Temple and Schur bounds for Fe₅ as a sulfide-bridged cubane with a dangling site

Sites 1, 2, 3 are Fe²⁺ (s = 2); sites 4, 5 are Fe³⁺ (s = 5/2). H = Σ J Sᵢ·Sⱼ over 7 bonds (model values, cm⁻¹):
J = 200 on 4–5
J = 150 on 1–4, 2–4, 3–4
J = 50 on 1–2, 1–3, 2–3
Bound E(S), the lowest energy of total spin S, and find the ground state's spin.

Bounds are rounded outwards (lower ones down, upper ones up), and the squared elements w and the terms of Schur's sum are rounded up. Errors and differences come from the printed numbers.

With S(…) summing spins, H is H₀ = 50 S₁·S₃ + 50 S(1,3)·S₂ + 150 S(1,2,3,5)·S₄ plus V = 50 S₄·S₅. If S(1,3), S(1,2,3) and S(1,2,3,5) have spins a, b and c, H₀ has Kambe's levels ε = 25 b(b+1) − 75 c(c+1) + 75 S(S+1) − 1106.25. Also 50 S₄·S₅ ≥ −50×(5/2)×(5/2 + 1) = −437.5.

By Weyl, a sector's nth level is at least its nth ε − 437.5; ρ is this bound for n = 2. Its first Kambe state has ⟨H⟩ = η ≥ E, where each bond of V adds J × projection factors × the dot product of the groups it joins. V's squared elements w to other states follow from 6j symbols, and only nonzero ones are listed. Temple gives E ≥ η − Σw/(ρ − η) if η < ρ. The Schur complement gives E ≥ L if L < ρ and Σ w/(ε − 437.5 − L) ≤ η − L.

S = 6, 53 multiplets: (a, b, c) = (4, 6, 17/2) at ε = −2962.5, (3, 5, 15/2) at −1987.5, (4, 5, 15/2) at −1987.5, (4, 6, 15/2) at −1687.5, …
  η = −2962.5 + 50×(5/17)×(−95/4) = −56300/17, between −3311.7648 and −3311.7647, and ρ = −2425.
  To (4, 6, 15/2) at −1687.5: w = 50²×2025/578 < 8758.7
  Temple: E ≥ −3311.7648 − 8758.7/886.7647 ≥ −3321.65.
  Schur: L = −3319.1 works, as 8758.7/1194.1 ≤ 7.335 ≤ 7.3352.

S = 5, 70 multiplets: (a, b, c) = (3, 5, 15/2) at ε = −2887.5, (4, 5, 15/2) at −2887.5, (4, 6, 15/2) at −2587.5, (2, 4, 13/2) at −2012.5, …
  η = −2887.5 + 50×(1/3)×(−85/4) = −9725/3, between −3241.667 and −3241.666. The lowest ε is degenerate, so Weyl's E ≥ −3325 stands.

Diagonalization certifies −3317.8573 ≤ E(6) ≤ −3317.8572. Errors from that upper end, relative to η − E ≈ −3311.7647 + 3317.8572 = 6.0925, with Schur and Ritz keeping the lowest Kambe states exactly:
  Weyl: ≥ −3400 (1348%)
  Temple: ≥ −3321.65 (62%)
  1 to 3 states: ≥ −3319.1 (20%), ≤ −3311.7647 (100%)
  7 to 9 states: ≥ −3317.8641 (0.11%), ≤ −3317.813 (0.73%)
  17 states: ≥ −3317.8573 (<0.01%), ≤ −3317.8570 (<0.01%)
Second-order perturbation theory, −3311.7647 − 8758.7/1275 ≈ −3318.63, is too low by 13% of η − E.

For other spins Weyl gives E(4) ≥ −3200 from (2, 4, 13/2), E(3) ≥ −3025 from (1, 3, 11/2), E(2) ≥ −2800 from (0, 2, 9/2), and no less for the rest. That leaves S = 5 and 6 open. With every sector diagonalized, E(6) ≤ −3317.8572 and any other spin has E ≥ −3247.864, so 6 is lowest, by at least 69.9932 cm⁻¹.